Enclosing the natural occupation numbers of triplet SiN⁺

SiN⁺ has a bond of 1.79 Å, with z pointing from Si to N. Ĥ is the Coulomb Hamiltonian of 8 electrons (12 more are frozen) in 8 orbitals: 5σ² 6σ² 7σ² 2π² of Hartree–Fock (ROHF) in cc-pVTZ, and the 3 virtual combinations closest to the STO-3G space. Its rounded integrals define a finite-basis problem, not the continuum one. Energies are in mEh, with totals counted from E(ROHF) = −343.002 Eh. The spin-averaged Fock levels are 5σ −1296 (81% on N), 6σ −853 (56% on Si), 7σ −677 (56% on Si), 2π −468 (91% on N), 3π −140 (92% on Si) and 8σ 132 (69% on Si). Percentages are uncertified weights of orbitals on atoms and, below, of vectors in excitations i → a of the ROHF determinant (only the largest are listed).

ψ is the lowest of 584 ³A₂ states (in C₂v), and n₁ ≥ … ≥ n₈ are the eigenvalues of its spin-summed one-electron density matrix. Given sharp floors L under its energy and β under the next level, bound them from the energies E and occupations of trial states φ: configuration interaction truncated by excitation rank. Bounds are rounded outwards. Widths are taken from the printed bounds; other table entries, intermediate steps and diagnostics use unrounded values.

As an exception, sums of occupations come from their rounded bounds. The margin (±) from Weyl's inequality is rounded up.

The second ³A₂ level (76% 7σ² → 2π 3π), rounded down, is β = 179. A verified Cholesky factorization of Ĥ − β plus a rank-one term proves that only ψ lies below it (this step needs the whole matrix, and is not timed below). A converged Temple bound gives L ≈ −55.2692. By Eckart, the angle between φ and ψ has sin²θ ≤ (E − L)/(β − L). Half of any orbital's occupation is a probability, sin²α, and no measurement separates two states by more than their angle, so α moves by at most θ. By min–max this holds for each n_k.

CISD lies 2.7634 above L, so θ ≤ arcsin √(2.7634/234.269) ≈ 0.1089. Its n₆ = 0.0337 has α = 0.1303, so ψ's lies between 2 sin²(0.1303 − θ) and 2 sin²(0.1303 + θ), in [0.0009, 0.1122]. Its n₃ = 1.9372 has α = 1.3926, so ψ's lies between 2 sin²(1.3926 − θ) and 2 sin²(1.3926 + θ), in [1.839, 1.991]. Weyl's inequality with the trace distance gives only n₆ = 0.0337 ± 0.218, which does not even prove it positive. The last column divides by the uncertified true n₆ = 0.0385.
φ | dimension | ms to find φ | E − L | θ ≤ | true θ (uncertified) | n₃ of φ | of ψ | n₆ of φ | of ψ | width/n₆
ROHF | 1 | <0.1 | 55.3 | 0.508 | 0.26 | 2 | [1.528, 2] | 0 | [0, 0.472] | 12
CIS | 12 | 0.1 | 52.6 | 0.494 | 0.25 | 1.9965 | [1.478, 2] | 0.0035 | [0, 0.522] | 14
CISD | 91 | 0.3 | 2.76 | 0.109 | 0.044 | 1.9372 | [1.839, 1.991] | 0.0337 | [0.0009, 0.1122] | 2.9
CISDT | 280 | 2 | 1.04 | 0.0666 | 0.024 | 1.9353 | [1.880, 1.975] | 0.0361 | [0.009, 0.081] | 1.9
CISDTQ | 496 | 9 | 0.0185 | 0.00889 | 0.0027 | 1.9309 | [1.924, 1.938] | 0.0385 | [0.0337, 0.0435] | 0.25
CISDTQ5 | 580 | 12 | 0.000286 | 0.00111 | 0.00029 | 1.9308 | [1.9300, 1.9317] | 0.0385 | [0.0379, 0.0392] | 0.034

With CISDTQ5's θ ≤ 0.00111:
occupation | φ's natural orbital | in φ | α | in ψ
n₁ | 71% 5σ | 1.9929 | 1.5112 | [1.99265, 1.99318]
n₂ | 40% 6σ | 1.9729 | 1.4541 | [1.9723, 1.9734]
n₃ | 58% 7σ | 1.9308 | 1.3837 | [1.9300, 1.9317]
n₄, n₅ | 100% 2π | 0.9965 | 0.7836 | [0.9942, 0.9987]
n₆, n₇ | 100% 3π | 0.0385 | 0.1392 | [0.0379, 0.0392]
n₈ | 100% 8σ | 0.0334 | 0.1295 | [0.0328, 0.0340]

The weak occupations, from n₆ on, add up to [0.1086, 0.1124], while 8 less the others gives [0.104, 0.117]. Between 0.02 and 1.98, a common rule for choosing active orbitals, lie n₂ to n₈, and provably no others. Lowering L by 0.1 would widen n₆ to [0.027, 0.051], by 1 to [0.010, 0.083] and by 10 to [0, 0.227].

Varying Si–N, with new orbitals, CISDTQ5 gives:
Si–N | E − L | β − L | θ ≤ | n₃ of φ | of ψ | n₆ of φ | of ψ
1.60 Å | 0.000303 | 237 | 0.00114 | 1.9362 (7σ) | [1.9353, 1.9370] | 0.0350 (3π) | [0.0343, 0.0356]
1.79 Å | 0.000286 | 234 | 0.00111 | 1.9308 (7σ) | [1.9300, 1.9317] | 0.0385 (3π) | [0.0379, 0.0392]
2.10 Å | 0.000131 | 198 | 0.000816 | 1.9141 (7σ) | [1.9134, 1.9148] | 0.0762 (8σ) | [0.0755, 0.0769]
2.40 Å | 6.37×10⁻⁵ | 159 | 0.000634 | 1.8339 (7σ) | [1.8331, 1.8346] | 0.1667 (8σ) | [0.1660, 0.1675]
2.90 Å | 4.50×10⁻⁵ | 124 | 0.000602 | 1.6071 (7σ) | [1.6061, 1.6081] | 0.3947 (8σ) | [0.3937, 0.3958]

So n₆ rises at each step from 1.60 Å to 2.90 Å.